Raising a lower bound a few operators at a time: 8 electrons in 6 orbitals of FeO(NO)⁻

FeO(NO)⁻, bent to 120°. It lies in the xy plane. Bond lengths in Å: N–O4 1.17. We keep 8 electrons in 6 localized ROHF/def2-SVP orbitals of the triplet, and freeze the other 42. Filled in the mean field: 1 = dyz(Fe), 2 = d(Fe), 3 = pz(O2). Half filled: 4 = π*(N–O4), 5 = πz*(N–O4). Empty: 6 = outer πz(Fe–N). Outer orbitals lie beyond the valence shells.

Let a_p and b_p remove an up and a down electron from orbital p, and E_pq = a_p†a_q + b_p†b_q. Then H = Σ h_pq E_pq + ½ Σ (pq|rs) (E_pq E_rs − δ_qr E_ps) is defined by these rounded integrals, with h_pq = h_qp and (pq|rs) = (qp|rs) = (rs|pq). Any others are set to zero. That can drop small repulsion integrals. With that and the rounding, this H is only a model of the active space. Energies are in millihartree.
h11 = −3899, h22 = −3739, h33 = −2384, h44 = −2116, h55 = −2153, h66 = −1867, h13 = −5, h15 = −305, h16 = −91, h24 = −120, h35 = 4, h36 = 39, h56 = −24
(11|11) = 863, (11|22) = 759, (11|33) = 308, (11|44) = 299, (11|55) = 318, (11|66) = 360, (22|22) = 785, (22|33) = 304, (22|44) = 294, (22|55) = 298, (22|66) = 340, (33|33) = 668, (33|44) = 180, (33|55) = 187, (33|66) = 279, (44|44) = 484, (44|55) = 466, (44|66) = 301, (55|55) = 528, (55|66) = 325, (66|66) = 325
(12|12) = 30, (13|13) = 3, (14|14) = 2, (15|15) = 39, (16|16) = 10, (24|24) = 18, (25|25) = 3, (26|26) = 5, (35|35) = 8, (36|36) = 41, (45|45) = 19, (46|46) = 6, (56|56) = 54
(11|13) = −14, (11|15) = 124, (11|16) = 28, (11|24) = 55, (11|36) = 17, (11|56) = 20, (22|13) = −10, (22|15) = 104, (22|16) = 24, (22|24) = 61, (22|36) = 13, (22|56) = 17, (33|13) = 16, (33|15) = 25, (33|16) = 7, (33|24) = 13, (33|35) = −53, (33|36) = −114, (33|56) = 28, (44|13) = −9, (44|15) = −32, (44|16) = 4, (44|24) = −38, (44|35) = 22, (44|36) = 7, (44|56) = −84, (55|13) = −11, (55|15) = −40, (55|16) = 6, (55|24) = −36, (55|35) = 26, (55|36) = 6, (55|56) = −104, (66|13) = −3, (66|15) = 4, (66|35) = 5, (66|36) = 3, (66|56) = −20
(12|14) = 3, (12|25) = 7, (12|26) = 2, (12|45) = 3, (12|46) = 2, (13|16) = 2, (13|35) = −2, (13|36) = −4, (13|56) = 2, (14|25) = 2, (14|45) = −4, (15|16) = 9, (15|24) = 21, (15|35) = −6, (15|56) = 23, (16|24) = 4, (16|36) = −2, (16|56) = −5, (24|35) = −4, (24|56) = 17, (25|45) = −3, (34|45) = 2, (35|36) = 15, (35|56) = −9, (45|46) = −4

E₀ is the lowest energy of this finite-basis H for 8 electrons with total spin 1. ⟨H⟩ is linear in the moments γ_pq = ⟨E_pq⟩ and Γ(pq|rs) = ⟨E_pq E_rs⟩ − δ_qr γ_ps, the spin-free one- and two-electron reduced density matrices (RDMs). As H is real, we can take the state to be real, with γ_pq = γ_qp and Γ(pq|rs) = Γ(rs|pq) = Γ(qp|sr). Minimizing ⟨H⟩ over all values of the moments that meet a chosen set of necessary conditions is a semidefinite program, and gives a lower bound (the variational 2-RDM method, or bootstrap).

Our operators are the excitations E_pq, the triplet excitations M_pq = √6 b_p†a_q, the singlet pairs S_pq = b_q a_p + b_p a_q, the triplet pairs T_pq = √6 a_q a_p, the hole pairs S† and T†, and c_p = √2 a_p and c†. The square roots only clear fractions. Averaging a state over all directions of its spin leaves γ and Γ unchanged, so we always do so, for trial states too. Then γ and Γ determine the averages of our operators' products. Normal ordering gives
⟨E_pq†E_rs⟩ = δ_pr γ_qs + Γ(qp|rs)
⟨M_pq†M_rs⟩ = 3δ_pr γ_qs − Γ(qp|rs) − 2Γ(qs|rp)
⟨S_pq†S_rs⟩ = Γ(pr|qs) + Γ(ps|qr)
⟨T_pq†T_rs⟩ = Γ(pr|qs) − Γ(ps|qr)

The N-representability conditions that we impose are:
- Sum rules, two for the number of electrons and one for the total spin: Σ γ_pp = 8, Σ_r Γ(pq|rr) = 7γ_pq and Σ Γ(pq|qp) = −20.
- Box bounds: 0 ≤ γ_pp ≤ 2, 0 ≤ Γ(pp|qq) ≤ 4, and any other γ is within ±1 and Γ within ±2.
- ⟨A†A⟩ ≥ 0 for each single operator A above.
- The square O†O has ⟨O†O⟩ ≥ 0 for every real combination O of the operators in a chosen basis, so that their moment matrix ⟨A†B⟩ is positive semidefinite. It has a block for each type of operator, and the constant 1 counts as type E. Complete blocks give the P (S, T), Q (S†, T†) and G (E, M) conditions.

This H is small enough to diagonalize, so we do that first. To make a trial state, we take the main kets of the exact lowest state, and optimize and round their amplitudes. This trial state, which we don't normalize, gives an upper bound. In its kets, pq creates the singlet pair a_p†b_q† + a_q†b_p†, pp creates a_p†b_p†, and a lone p creates a_p†.
ψ = 200|11 22 33 4 5⟩ − 6|11 22 66 4 5⟩ + 5|11 22 55 3 4⟩ + 5|11 33 44 2 6⟩ + 4|11 22 56 3 4⟩ − 4|22 33 55 1 4⟩ − 4|22 33 56 1 4⟩ + 3|11 22 55 4 6⟩ − 3|15 22 33 4 6⟩ + 3|33 44 55 1 2⟩ + 2|11 33 44 2 5⟩ − |13 22 66 4 5⟩ − |22 33 66 4 5⟩ + |33 44 56 1 2⟩
Its energy is U ≈ −13053.947, and its correlation energy, counted from its first ket, is 3.9. The orbitals hold 2.00, 2.00, 2.00, 1.00, 1.00 and 0.01 electrons, each rounded separately. By the gap we mean U minus the lower bound, and by a gain or loss a rise or fall of the lower bound. We also solve with complete blocks beforehand, and use that bound and E₀ to judge our progress and decide when to stop.

We start with these operators in the basis:
Complete blocks: S†, T†
The bound is then −13253.6.

At each step we look for single operators or small groups that would rule out the current minimizer, and shortlist them, mainly by cheap estimates that use ψ. We try each candidate by solving again, and keep the one that raises the bound most per operator. Those that we show or work through are picked afterwards: the winner, and a sample that favours large gains and violations. Choices are made before rounding, and ties or very near ties are broken arbitrarily. Gains, losses and computed bounds follow from the rounded gaps, so a very small gain or loss shows as zero. Moments, matrix entries, weights and other diagnostics are each rounded from unrounded values, so they can disagree in the last digits, or show as zero when small. Numbers are computed in floating point unless they are called proved. Proved bounds are rounded outwards, and the windows between them come from the printed numbers, as do percentages. By the minimizer we mean the optimal moments, taken near their analytic centre if they aren't unique.

The dual solution is a certificate: it writes ⟨H⟩ as the bound plus nonnegative terms, such as weighted squares. A term's slack is its value in ψ, so the slacks add up to the gap and show where the bound, or ψ, falls short. In a tight certificate, an operator's square can therefore have a large weight only if the operator nearly annihilates ψ. A certificate's split into squares isn't unique, so squares that we quote in different places can come from different splits.

Step 1. The gap is 199.7. We try 12 candidates, and show 10.
Terms with most slack, taking at most one from each block: the square of S56† + 0.68 S66† + 0.17 S55† + 0.11 S33† + … with weight 42 has 117; the square of T45† − 0.53 T25† + 0.46 T14† + 0.24 T26† + … with weight 25 has 53.
(a) The minimizer has Γ(56|66) = −0.98 (0.00 in ψ; coefficient −40 in ⟨H⟩, counting every term with this moment), Γ(56|56) = −0.85 (0.00 in ψ; coefficient 54 in ⟨H⟩), Γ(55|55) = 0, Γ(55|56) = 0.54, Γ(55|66) = 0.27, Γ(56|65) = −0.14 and Γ(66|66) = 0. For O = S66 + 0.6 S56 + 0.5 S55,
⟨O†O⟩ = 2Γ(66|66) + 0.36[Γ(55|66) + Γ(56|65)] + 0.5Γ(55|55) + 2.4Γ(56|66) + 2Γ(56|56) + 1.2Γ(55|56) = 0.00 + 0.05 + 0.00 − 2.35 − 1.70 + 0.65 = −3.35, against 0.01 in ψ.
Adding S55, S56 and S66 gains 115.3.
(b) The minimizer has γ66 = 0.14. For O = E56 + 0.9 E66,
⟨O†O⟩ = [γ66 + Γ(56|65)] + 0.81[γ66 + Γ(66|66)] + 1.8Γ(56|66) = 0.00 + 0.11 − 1.76 = −1.65, against 0.01 in ψ.
Adding E56 and E66 gains 56.0.
(c) The minimizer has γ55 = 0.79 and γ56 = 0.04. For O = M66 − 0.8 M65,
⟨O†O⟩ = [3γ66 − 3Γ(66|66)] + 0.64[3γ55 − 2Γ(55|66) − Γ(56|65)] − 1.6[3γ56 − 3Γ(56|66)] = 0.42 + 1.26 − 4.90 = −3.22, against 1.9 in ψ.
Adding M65 and M66 gains 70.0.
Gains from other candidates: E55, E56 and E66 → 111.0; E56 and E65 → 24.9; E56, E65 and E66 → 61.9; M56 and M65 → 29.4; M56 and M66 → 57.8; S55 and S56 → 28.4; S56 and S66 → 70.7.
We keep S55, S56 and S66. Since S56 takes an electron from the nearly empty outer πz(Fe–N), it nearly annihilates ψ, and its square averages to only 0.0059 there. The new certificate has S56 in the square of S56 + 0.46 S66 − 0.35 S55, with weight 55, and its cross terms with S56 supply −76 of the coefficient −208 of Γ(55|56) in ⟨H⟩.

Step 2. The gap is 84.4. We try 16 candidates, and show 11.
Slack in each block or other part of the certificate, leaving out any that rounds to zero: single operators 1, S† 12, T† 71.
Terms with most slack: the square of T45† − 0.43 T25† + 0.41 T14† + 0.26 T26† + … with weight 29 has 58.
(a) The minimizer has Γ(35|56) = 0.61 (0.02 in ψ; coefficient −18 in ⟨H⟩) and Γ(44|56) = 0.68 (0.00 in ψ; coefficient −168 in ⟨H⟩). For A = E56, B = E53 and C = E44,
⟨A†A⟩ = γ66 + Γ(56|65) = 0
⟨A†B⟩ = γ36 + Γ(35|56) = 0.83, ⟨B†B⟩ = γ33 + Γ(35|53) = 0.75
⟨A†C⟩ = Γ(44|56) = 0.68, ⟨B†C⟩ = Γ(35|44) = 0.32, ⟨C†C⟩ = γ44 + Γ(44|44) = 1.94
So O = A − 0.6B − 0.2C has ⟨O†O⟩ = −0.84, against 0.36 in ψ.
Adding E44, E53 and E56 gains 21.8.
(b) The minimizer has Γ(35|56) = 0.61 (0.02 in ψ; coefficient −18 in ⟨H⟩), Γ(56|66) = −0.13 (0.00 in ψ; coefficient −40 in ⟨H⟩), Γ(56|65) = −0.18 (0.00 in ψ; coefficient 54 in ⟨H⟩), Γ(33|55) = 1.83, Γ(35|53) = −1.00, Γ(36|55) = −0.09, Γ(36|56) = −0.06, Γ(55|66) = 0.36 and Γ(66|66) = 0.18. For O = S56 − 0.5 S35 + 0.4 S66,
⟨O†O⟩ = [Γ(55|66) + Γ(56|65)] + 0.25[Γ(33|55) + Γ(35|53)] + 0.32Γ(66|66) − [Γ(35|56) + Γ(36|55)] + 1.6Γ(56|66) − 0.8Γ(36|56) = 0.18 + 0.21 + 0.06 − 0.52 − 0.21 + 0.05 = −0.23, against 0.22 in ψ.
Adding S35 gains 2.5.
(c) The minimizer has Γ(44|56) = 0.68 (0.00 in ψ; coefficient −168 in ⟨H⟩), γ44 = 1.30, γ66 = 0.18 and Γ(44|44) = 0.64. For O = E56 − 0.3 E44,
⟨O†O⟩ = [γ66 + Γ(56|65)] + 0.09[γ44 + Γ(44|44)] − 0.6Γ(44|56) = 0.00 + 0.17 − 0.41 = −0.24, against 0.095 in ψ.
Adding E44 and E56 gains 12.0.
Gains from other candidates: E51, E53 and E56 → 16.1; E53 and E56 → 11.2; M36, M65 and M66 → 7.7; S15 → 3.7; S16 → 4.1; S36 → 5.8; S44 → 0.8; T16 and T36 → 7.6.
We keep E44, E53 and E56.

In tables, O combines the new operators, and perhaps some already in the basis, so that its square has a negative average at the minimizer.

Step 3. The gap is 62.6. We try 30 candidates, and show 9.
Slack by part: single operators 1, E 7, S† 7, T† 48.
Terms with most slack: the square of T45† − 0.65 T25† + 0.61 T14† + 0.37 T26† + … with weight 20 has 38.
The minimizer has Γ(44|56) = 0.416 (0.00 in ψ; coefficient −168 in ⟨H⟩), γ44 = 1.15, γ55 = 1.07, γ66 = 0.150, Γ(44|44) = 0.33, Γ(56|56) = −0.148 and Γ(56|65) = −0.013. For O = E56 − 0.3 E44 + 0.3 E65,
⟨O†O⟩ = [γ66 + Γ(56|65)] + 0.09[γ44 + Γ(44|44)] + 0.09[γ55 + Γ(56|65)] − 0.78Γ(44|56) + 0.6Γ(56|56) = 0.137 + 0.133 + 0.095 − 0.324 − 0.089 = −0.048, against 0.18 in ψ.
Adding E65 gains 3.1.
Other candidates:
add | O | ⟨O†O⟩ | in ψ | gain
E11, E24, E55 | E24 − 0.9 E55 + 0.9 E56 + 0.5 E11 | −0.72 | 0.012 | 34.6
E22 | E56 − 0.8 E44 + 0.4 E22 | −0.20 | 0.007 | 9.3
E22, E55 | E56 + 0.9 E22 − 0.9 E55 − 0.8 E44 | −0.91 | 0.014 | 27.1
E51 | E56 + 0.5 E51 − 0.3 E44 | −0.29 | 0.30 | 5.8
E66 | E56 + 0.6 E66 − 0.4 E44 | −0.15 | 0.16 | 10.8
M56, M66 | M56 − M66 | −0.77 | 0.019 | 10.7
S16 | S16 + 0.9 S66 + 0.6 S55 | −0.34 | 0.010 | 1.2
S44 | S66 + 0.7 S55 + 0.5 S44 | −0.17 | 0.008 | 0.8
We keep E22 and E55. To see why E55 and E22 go together, note that E55|11 22 33 4 5⟩ = 0.5 E22|11 22 33 4 5⟩. So this ket of ψ is annihilated by E55 − 0.5 E22. Its square averages to 0.002 in ψ, against 1.0 for E55 alone. The new certificate has E22 in the square of E56 − 0.86 E55 + 0.63 E22 − 0.44 E44 + …, with weight 92.

Step 4. The gap is 35.5. We try 31 candidates, and show 8.
Terms with most slack: the square of T25† − 0.91 T14† − 0.67 T45† − 0.56 T26† + … with weight 20 has 16.
(a) The minimizer has Γ(24|66) = −0.20 (0.00 in ψ; coefficient 0 in ⟨H⟩). For A = M46 and B = M26,
⟨A†A⟩ = 3γ66 − 2Γ(44|66) − Γ(46|64) = 0
⟨A†B⟩ = −2Γ(24|66) − Γ(26|64) = 0.33, ⟨B†B⟩ = 3γ66 − 2Γ(22|66) − Γ(26|62) = 0.04
So O = A − 0.9B has ⟨O†O⟩ = −0.56, against 0.010 in ψ.
Adding M26 and M46 gains 3.5.
(b) The minimizer has Γ(24|65) = −0.18 (0.00 in ψ; coefficient 34 in ⟨H⟩) and Γ(24|55) = 0.29 (−0.01 in ψ; coefficient −72 in ⟨H⟩). For A = E24, B = E56 and C = E55,
⟨A†A⟩ = γ44 + Γ(24|42) = 0.06
⟨A†B⟩ = Γ(24|65) = −0.18, ⟨B†B⟩ = γ66 + Γ(56|65) = 0.04
⟨A†C⟩ = Γ(24|55) = 0.29, ⟨B†C⟩ = γ56 + Γ(55|56) = 0.11, ⟨C†C⟩ = γ55 + Γ(55|55) = 1.05
So O = A + 0.9B − 0.3C has ⟨O†O⟩ = −0.37, against 0.10 in ψ.
Adding E24 gains 14.2.
(c) The minimizer has Γ(16|65) = 0.14 (0.00 in ψ; coefficient −10 in ⟨H⟩), γ66 = 0.04, Γ(16|61) = 0.00 and Γ(56|65) = −0.01. For O = E16 − E56,
⟨O†O⟩ = [γ66 + Γ(16|61)] + [γ66 + Γ(56|65)] − 2Γ(16|65) = 0.04 + 0.03 − 0.28 = −0.21, against 0.006 in ψ.
Adding E16 gains 2.9.
Gains from other candidates: E24, E42 and E66 → 17.8; E35 → 1.9; M25, M26 and M46 → 5.1; S16 → 0.4; S36 → 0.0.
We keep E24, which moves an electron from π*(N–O4) to d(Fe). Since E24 puts an electron into the nearly full d(Fe), it nearly annihilates ψ, and its square averages to only 0.0010 there. The new certificate has E24 in the square of E55 − 0.82 E22 + 0.63 E44 − 0.62 E24 − 0.44 E56 + …, with weight 60, and its cross terms with E24 supply 33 of the coefficient 34 of Γ(24|65) in ⟨H⟩.

Step 5. The gap is 21.25. We try 29 candidates.
Terms with most slack: the square of T14† − 0.5 T12† − 0.38 T34† + 0.31 T45† + … with weight 39 has 7; the square of S15† − 0.62 S33† − 0.34 S44† − 0.32 S55† + … with weight 52 has 2.0.
The off-diagonal moments that lower the minimizer's energy most, relative to ψ, are Γ(44|56) = 0.10 (0.00 in ψ; coefficient −168 in ⟨H⟩), Γ(15|56) = −0.30 (−0.05 in ψ; coefficient 46 in ⟨H⟩), Γ(15|44) = 0.13 (−0.02 in ψ; coefficient −64 in ⟨H⟩) and Γ(24|56) = −0.23 (−0.02 in ψ; coefficient 34 in ⟨H⟩).
As a check, we then solve for each operator not yet in block E, with these gains: the constant → 2.42; E11 → 0.85; E12 → 0.00; E13 → 0.03; E14 → 0.00; E15 → 7.77; E16 → 3.98; E21 → 0.00; E23 → 0.00; E25 → 0.00; E26 → 0.00; E31 → 0.07; E32 → 0.00; E33 → 0.60; E34 → 0.00; E35 → 1.82; E36 → 0.56; E41 → 0.00; E42 → 2.15; E43 → 0.00; E45 → 0.00; E46 → 0.00; E51 → 5.61; E52 → 0.00; E54 → 0.00; E61 → 0.03; E62 → 0.00; E63 → 0.02; E64 → 0.00; E65 → 1.15; E66 → 1.96.
The best of these is also the best of our candidates. We keep E15, which moves an electron from πz*(N–O4) to dyz(Fe).

Step 6. The gap is 13.48. We try 30 candidates, and show 7.
Terms with most slack: the square of T25† − 0.31 T12† − 0.29 T14† − 0.15 T26† + … with weight 64 has 3.3; the square of S15† − 0.45 S33† − 0.31 S44† − 0.28 S16† + … with weight 52 has 2.3.
(a) The minimizer has Γ(15|56) = −0.30 (−0.05 in ψ; coefficient 46 in ⟨H⟩), γ55 = 1.022, Γ(15|51) = −1.01 and Γ(56|65) = 0.00. For O = E15 + 0.3 E65,
⟨O†O⟩ = [γ55 + Γ(15|51)] + 0.09[γ55 + Γ(56|65)] + 0.6Γ(15|56) = 0.012 + 0.092 − 0.180 = −0.076, against 0.063 in ψ.
Adding E65 gains 6.21.
(b) The minimizer has Γ(35|66) = 0.057 (0.00 in ψ; coefficient 10 in ⟨H⟩), Γ(36|65) = 0.019 (−0.001 in ψ; coefficient 0 in ⟨H⟩), Γ(33|66) = 0.03, Γ(36|63) = −0.03 and Γ(55|66) = 0.02. For O = S36 − 0.9 S56,
⟨O†O⟩ = [Γ(33|66) + Γ(36|63)] + 0.81[Γ(55|66) + Γ(56|65)] − 1.8[Γ(35|66) + Γ(36|65)] = 0.000 + 0.016 − 0.137 = −0.121, against 0.008 in ψ.
Adding S36 gains 0.25. The new minimizer satisfies this square mainly by moving Γ(36|65) from 0.02 to −0.09.
Gains from other candidates: the constant → 2.72; M24 and M66 → 0.14; M36 and M56 → 0.45; S33 → 0.21; S44 → 0.41.
We keep E65, which moves an electron from πz*(N–O4) to outer πz(Fe–N). The new certificate has E65 in the square of E15 + 0.84 E24 + 0.66 E56 + 0.19 E65 + …, with weight 88, and its cross terms with E65 supply 32 of the coefficient 46 of Γ(15|56) in ⟨H⟩.

Step 7. The gap is 7.27. We try 30 candidates, and show 13.
Slack by part: single operators 0.5, E 2.1, S 0.1, S† 2.6, T† 2.0.
Terms with most slack: the square of E15 + 0.81 E56 + 0.75 E24 − 0.63 E55 + … with weight 92 has 1.8; the square of S33† − 0.58 S15† − 0.49 S16† + 0.33 S11† + … with weight 55 has 1.5; the square of T12† + 0.64 T34† + 0.19 T14† − 0.13 T45† + … with weight 61 has 1.4.
(a) The minimizer has Γ(16|56) = 0.116 (0.00 in ψ; coefficient −10 in ⟨H⟩), Γ(11|55) = 2.02, Γ(15|51) = −1.00 and Γ(66|66) = 0.012. For O = S66 − 0.2 S15,
⟨O†O⟩ = 2Γ(66|66) + 0.04[Γ(11|55) + Γ(15|51)] − 0.8Γ(16|56) = 0.024 + 0.041 − 0.093 = −0.028, against 0.044 in ψ.
Adding S15 gains 0.49.
(b) The minimizer has Γ(44|56) = 0.05 (0.00 in ψ; coefficient −168 in ⟨H⟩) and γ55 = 1.012 (1.001 in ψ). For A = E55, B = E56, C = E44 and D = 1,
⟨A†A⟩ = γ55 + Γ(55|55) = 1.039
⟨A†B⟩ = γ56 + Γ(55|56) = 0.060, ⟨B†B⟩ = γ66 + Γ(56|65) = 0.014
⟨A†C⟩ = Γ(44|55) = 1.001, ⟨B†C⟩ = Γ(44|56) = 0.048, ⟨C†C⟩ = γ44 + Γ(44|44) = 1.032
⟨A†D⟩ = γ55 = 1.0121, ⟨B†D⟩ = γ56 = 0.0456, ⟨C†D⟩ = γ44 = 1.0097, ⟨D†D⟩ = 1
So O = A − 0.9B + 0.8C − 1.7D has ⟨O†O⟩ = −0.023, against 0.012 in ψ.
Adding the constant gains 1.79.
Gains from other candidates: E13 → 0.11; E34 and E54 → 0.97; E35 → 1.41; E35 and E66 → 1.98; M24 and M66 → 0.03; M36 and M56 → 0.77; S11 → 0.04; S13 → 0.02; S33 → 0.15; S44 → 0.27; T36 and T56 → 0.23.
We keep the constant.

Step 8. The gap is 5.48. We try 26 candidates, and show 9.
(a) The minimizer has Γ(35|66) = 0.06 (0.00 in ψ; coefficient 10 in ⟨H⟩), Γ(36|65) = −0.05 (0.00 in ψ; coefficient 0 in ⟨H⟩), Γ(33|66) = 0.01, Γ(36|63) = −0.01, Γ(55|66) = 0.01 and Γ(56|65) = −0.01. For O = T36 − T56,
⟨O†O⟩ = [Γ(33|66) − Γ(36|63)] + [Γ(55|66) − Γ(56|65)] − 2[Γ(35|66) − Γ(36|65)] = 0.02 + 0.02 − 0.22 = −0.18, against 0.011 in ψ.
Adding T36 and T56 gains 0.15.
(b) The minimizer has Γ(35|44) = −0.035 (0.03 in ψ; coefficient 44 in ⟨H⟩), γ22 = 2.00, γ44 = 1.005, γ55 = 1.004, Γ(22|22) = 1.99, Γ(22|35) = 0.059, Γ(22|44) = 2.004, Γ(35|53) = −0.997 and Γ(44|44) = 0.013. For O = E35 + 0.9 E44 − 0.4 E22,
⟨O†O⟩ = [γ55 + Γ(35|53)] + 0.81[γ44 + Γ(44|44)] + 0.16[γ22 + Γ(22|22)] + 1.8Γ(35|44) − 0.8Γ(22|35) − 0.72Γ(22|44) = 0.007 + 0.825 + 0.638 − 0.063 − 0.047 − 1.443 = −0.083, against 0.019 in ψ.
Adding E35 gains 0.83.
(c) The minimizer has Γ(16|65) = 0.038 (0.00 in ψ; coefficient −10 in ⟨H⟩), γ66 = 0.010, Γ(16|61) = −0.004 and Γ(56|65) = −0.005. For O = E16 − E56,
⟨O†O⟩ = [γ66 + Γ(16|61)] + [γ66 + Γ(56|65)] − 2Γ(16|65) = 0.006 + 0.005 − 0.076 = −0.065, against 0.0062 in ψ.
Adding E16 gains 0.73.
Gains from other candidates: E51 → 0.80; E61 → 0.37; M36 and M56 → 0.25; S15 → 0.39; S33 → 0.05; S44 → 0.24.
We keep E35, which moves an electron from πz*(N–O4) to pz(O2).

Step 9. The gap is 4.65. We try 27 candidates, and show 7.
Terms with most slack: the square of S33† − 0.61 S15† − 0.45 S16† + 0.34 S11† + … with weight 56 has 1.4; the square of E15 + 0.84 E24 + 0.75 E56 − 0.5 E55 + … with weight 100 has 0.9.
Off the diagonal, the energy is lowered most by γ15 = −0.012 (−0.020 in ψ; coefficient −610 in ⟨H⟩), Γ(44|56) = 0.029 (0.003 in ψ; coefficient −168 in ⟨H⟩), Γ(33|35) = 0.045 (0.025 in ψ; coefficient −106 in ⟨H⟩) and Γ(33|36) = 0.029 (0.020 in ψ; coefficient −228 in ⟨H⟩).
add | O | ⟨O†O⟩ | in ψ | gain
E16 | E16 + 0.7 E44 − 0.7 E55 | −0.077 | 0.0021 | 0.63
E42 | E56 + 0.9 E15 + 0.1 E42 − 0.1 E53 + 0.1 E65 | −0.0070 | 0.015 | 0.52
E51 | E56 + 0.1 E51 − 0.1 E53 | −0.0058 | 0.0072 | 0.76
M15, M16, M66 | M66 + 0.7 M15 + 0.7 M16 | −0.13 | 0.015 | 0.07
S15 | S66 − 0.6 S56 − 0.2 S15 | −0.026 | 0.032 | 0.35
S33 | S66 + 0.7 S55 + 0.05 S33 | −0.0028 | 0.0048 | 0.02
S44 | S44 + S66 | −0.20 | 0.008 | 0.25
We keep E51, which moves an electron from dyz(Fe) to πz*(N–O4). Note that E56|22 33 56 1 4⟩ = 2 E51|11 22 33 4 5⟩ and E56|15 22 33 4 6⟩ = E51|11 22 33 4 5⟩. In ψ, |22 33 56 1 4⟩, |15 22 33 4 6⟩ and |11 22 33 4 5⟩ have amplitudes −4, −3 and 200, so they cancel in E56 + 0.055 E51. Its square averages to 0.0033 in ψ, against 0.0063 for E56 alone.

Step 10. The gap is 3.89. We try 25 candidates, and show 6.
add | O | ⟨O†O⟩ | in ψ | gain
E16 | E16 + 0.7 E44 − 0.7 E55 | −0.10 | 0.002 | 0.60
E26, E45, E46 | E45 − 0.9 E46 − 0.6 E26 | −0.17 | 0.002 | 0.55
M16, M35, M66 | M66 + 0.8 M16 + 0.6 M35 | −0.18 | 0.013 | 0.14
S33 | S66 + 0.5 S55 + 0.05 S33 | −0.0031 | 0.0034 | 0.03
S36 | S36 − 0.9 S56 | −0.040 | 0.0083 | 0.05
S44 | S44 + S66 | −0.22 | 0.008 | 0.27
We keep E16, which moves an electron from outer πz(Fe–N) to dyz(Fe).

Steps 11 to 13, showing only what we keep:
step | gap | add | O | ⟨O†O⟩ | in ψ | gain
11 | 3.29 | E42 | E56 + 0.8 E15 + 0.1 E42 − 0.1 E53 + 0.06 E51 + 0.06 E65 | −0.0048 | 0.0093 | 0.51
12 | 2.776 | S44 | S44 + S66 | −0.24 | 0.008 | 0.271
13 | 2.505 | E45, E46 | E45 − E46 | −0.12 | 0.002 | 0.304

With 19 operators added, the bound is −13056.148 and the gap is 2.201. We stop here to keep the program small.

Gains from completing one block: E → 1.038; M → 0.744; S → 0.383; T → 0.023.
Completing every block, which gives all of P, Q and G, would leave a gap of 0.940. Adding the T1 and T2 conditions as well, ⟨O†O + OO†⟩ ≥ 0 for every cubic O, would leave 0.210.

To see which of the first 12 choices still matter, we take each out of the final basis in turn:
operators | gain when added | loss if removed now
S55, S56, S66 | 115.3 | 2.60
E44, E53, E56 | 21.8 | 56.2
E22, E55 | 27.1 | 12.29
E24 | 14.2 | 5.83
E15 | 7.77 | 2.56
E65 | 6.21 | 1.62
1 | 1.79 | 0.401
E35 | 0.83 | 0.759
E51 | 0.76 | 0.713
E16 | 0.60 | 0.575
E42 | 0.51 | 0.487
S44 | 0.271 | 0.255

The sum-of-squares certificate for the conditions that we chose, rounded to rational numbers and verified in exact arithmetic, proves E₀ ≥ −13056.148. These are some of its main squares:
weight | operator | slack
231 | T12† + 0.11 T14† − 0.09 T25† − 0.07 T26† + … | 0.08
220 | S33† − 0.27 S36† − 0.13 S35† + 0.1 S13† + … | 0.36
148 | E24 + 0.31 E15 + 0.26 E22 − 0.25 + … | 0.16
125 | E56 + 0.69 E15 − 0.62 E44 + 0.86 + … | 0.14
63 | T15† − 0.25 T16† + 0.17 T36† + 0.04 T56† + … | 0.07
55 | E15 − 0.72 E16 + 0.44 E44 − 1.36 + … | 0.09

With the trial state, we have proved −13056.148 ≤ E₀ ≤ −13053.946, a window of 2.202, or 56% of ψ's correlation energy. Our earlier diagonalization gave E₀ ≈ −13054.089, so the lower bound is off by 2.059 and the upper by 0.143.